Mean-field theory and entanglement in the transverse-field Ising model on a graph of five sites and five bonds

Each site has a spin ½ with Pauli matrices X, Y, Z, and a string is a product of these. Is the lowest energy of a product of single-site states also a lower bound on the lowest eigenvalue E₀?
  (a) H = Z₁Z₂ + Z₂Z₃ + Z₂Z₄ + Z₂Z₅ + Z₄Z₅ − X₁ − X₂ − X₃ − X₄ − X₅
  (b) H = Z₁Z₂ + Z₂Z₃ + Z₂Z₄ + Z₂Z₅ + 2Z₄Z₅ − 5X₁ − 2X₂ − 5X₃ − 2X₄ − 2X₅

Bounds are rounded outwards (lower ones down, upper ones up). Percentages come from the rounded numbers as printed.

(a) Such a product, with Bloch vectors (xᵢ, yᵢ, zᵢ), has the energy E = z₁z₂ + z₂z₃ + z₂z₄ + z₂z₅ + z₄z₅ − x₁ − x₂ − x₃ − x₄ − x₅. Each vector has length at most 1, so with one Lagrange multiplier for each site,
  L = (3/2)(x₁² + z₁²) + (5/2)(x₂² + z₂²) + (3/2)(x₃² + z₃²) + (3/2)(x₄² + z₄²) + (3/2)(x₅² + z₅²) ≤ 17/2,
and completing the squares gives
  2E + L + 46/15 = (1/6)(3x₁ − 2)² + (1/6)(3x₃ − 2)² + (1/6)(3x₄ − 2)² + (1/6)(3x₅ − 2)² + (1/6)(3z₁ + 2z₂)² + (1/6)(2z₂ + 3z₃)² + (1/10)(5x₂ − 2)² + (1/6)(2z₂ + 3z₄ + 2z₅)² + (1/18)(3z₂ + 2z₅)² + (11/18)z₅².
So every product of single-site states, and every mixture of them, has E ≥ −(17/2 + 46/15)/2 = −347/60 ≥ −5.7834.

Now allow entanglement, and start from the state with X₁ = X₂ = X₃ = X₄ = X₅ = 1. With c = cos θ and s = sin θ, U = exp(iθG/2) has U†PU = cP + i·sPG if P anticommutes with G. Apply U in turn for
  G = Y₄Z₅, c₁ = 15/17, s₁ = −8/17
  G = Z₂Y₃, c₂ = 15/17, s₂ = −8/17
  G = Y₁Z₂, c₃ = 15/17, s₃ = −8/17
  G = Z₂Y₅, c₄ = 12/13, s₄ = −5/13
Only products of the fixed strings have nonzero means in the starting state, so ⟨Z₁Z₂⟩ = s₃ = −8/17, ⟨Z₂Z₃⟩ = s₂ = −8/17, ⟨Z₂Z₄⟩ = 0, ⟨Z₂Z₅⟩ = c₁s₄ = −75/221, ⟨Z₄Z₅⟩ = s₁c₄ = −96/221, ⟨X₁⟩ = c₃ = 15/17, ⟨X₂⟩ = c₂c₃c₄ = 2700/3757, ⟨X₃⟩ = c₂ = 15/17, ⟨X₄⟩ = c₁ = 15/17, ⟨X₅⟩ = c₁c₄ = 180/221. This gives ⟨H⟩ = −8/17 − 8/17 − 75/221 − 96/221 − 15/17 − 2700/3757 − 15/17 − 15/17 − 180/221 ≤ −5.8951. That is 1.9% deeper than the bound on products. So mean-field theory gives no lower bound, and every ground state is entangled.

On any set of mutually anticommuting strings P, Σ⟨P⟩² ≤ 1, because the operator Σ⟨P⟩P has the mean Σ⟨P⟩² and squares to that same number. These inequalities can be added with weights. The weighted sets
  1 × {Z₁Z₂, X₁}
  1 × {Z₂Z₃, X₃}
  1 × {Z₂Z₄, X₂}
  1 × {Z₂Z₅, X₅}
  1 × {Z₄Z₅, X₄}
add up to ⟨Z₁Z₂⟩² + ⟨Z₂Z₃⟩² + ⟨Z₂Z₄⟩² + ⟨Z₂Z₅⟩² + ⟨Z₄Z₅⟩² + ⟨X₁⟩² + ⟨X₂⟩² + ⟨X₃⟩² + ⟨X₄⟩² + ⟨X₅⟩² ≤ 5. By Cauchy–Schwarz, with each squared coupling divided by its coefficient in that sum,
  ⟨H⟩² ≤ 5·(1 + 1 + 1 + 1 + 1 + 1 + 1 + 1 + 1 + 1) = 50,
so all states have ⟨H⟩ ≥ −5√2 ≥ −7.0711.

Hence −7.0711 ≤ E₀ ≤ −5.8951, a gap of 20% of the trial energy's depth below the spectrum's mean (at 0). Numerically (uncertified) E₀ ≈ −5.9926, so the lower bound has 92% of the slack.

(b) Here E = z₁z₂ + z₂z₃ + z₂z₄ + z₂z₅ + 2z₄z₅ − 5x₁ − 2x₂ − 5x₃ − 2x₄ − 2x₅. With
  L = 5(x₁² + z₁²) + 2(x₂² + z₂²) + 5(x₃² + z₃²) + 2(x₄² + z₄²) + 2(x₅² + z₅²) ≤ 16,
we have
  2E + L + 16 = 5(x₁ − 1)² + 2(x₂ − 1)² + 5(x₃ − 1)² + 2(x₄ − 1)² + 2(x₅ − 1)² + (1/5)(5z₁ + z₂)² + (1/5)(z₂ + 5z₃)² + (1/2)(z₂ + 2z₄ + 2z₅)² + (11/10)z₂².
So every product of single-site states has E ≥ −(16 + 16)/2 = −16.

Now allow entanglement, and take these blocks side by side (unnormalized, with Z = 1 on ↑):
  5|↑↑↑⟩ + 6|↑↑↓⟩ + 7|↑↓↑⟩ + 6|↑↓↓⟩ + 6|↓↑↑⟩ + 7|↓↑↓⟩ + 6|↓↓↑⟩ + 5|↓↓↓⟩ on sites 1, 2 and 3, with ⟨X₁⟩ = ⟨X₃⟩ = 72/73, ⟨X₂⟩ = 71/73, ⟨Z₂⟩ = 0, ⟨Z₁Z₂⟩ = ⟨Z₂Z₃⟩ = −12/73
  2|↑↑⟩ + 3|↑↓⟩ + 3|↓↑⟩ + 2|↓↓⟩ on sites 4 and 5, with ⟨X₄⟩ = ⟨X₅⟩ = 12/13, ⟨Z₄⟩ = ⟨Z₅⟩ = 0, ⟨Z₄Z₅⟩ = −5/13
A term's mean is the product of its parts' means in the blocks. This gives ⟨H⟩ = −12/73 − 12/73 + 2·(−5/13) − 5·(72/73) − 2·(71/73) − 5·(72/73) − 2·(12/13) − 2·(12/13) ≤ −16.5985. That is 3.7% deeper than the bound on products, so the ground state is entangled.

The weighted sets
  8 × {Z₁Z₂, X₁}
  8 × {Z₂Z₃, X₃}
  3 × {Z₂Z₄, X₂}
  1 × {Z₂Z₅, X₂}
  2 × {Z₂Z₅, X₅}
  4 × {Z₄Z₅, X₄}
  2 × {Z₄Z₅, X₅}
add up to 8⟨Z₁Z₂⟩² + 8⟨Z₂Z₃⟩² + 3⟨Z₂Z₄⟩² + 3⟨Z₂Z₅⟩² + 6⟨Z₄Z₅⟩² + 8⟨X₁⟩² + 4⟨X₂⟩² + 8⟨X₃⟩² + 4⟨X₄⟩² + 4⟨X₅⟩² ≤ 28. By Cauchy–Schwarz,
  ⟨H⟩² ≤ 28·(1/8 + 1/8 + 1/3 + 1/3 + 4/6 + 25/8 + 4/4 + 25/8 + 4/4 + 4/4) = 910/3,
so all states have ⟨H⟩ ≥ −17.4165.

Hence −17.4165 ≤ E₀ ≤ −16.5985, a gap of 4.9% of the trial energy's depth below the spectrum's mean (at 0). Numerically E₀ ≈ −16.7236, so the lower bound has 85% of the slack.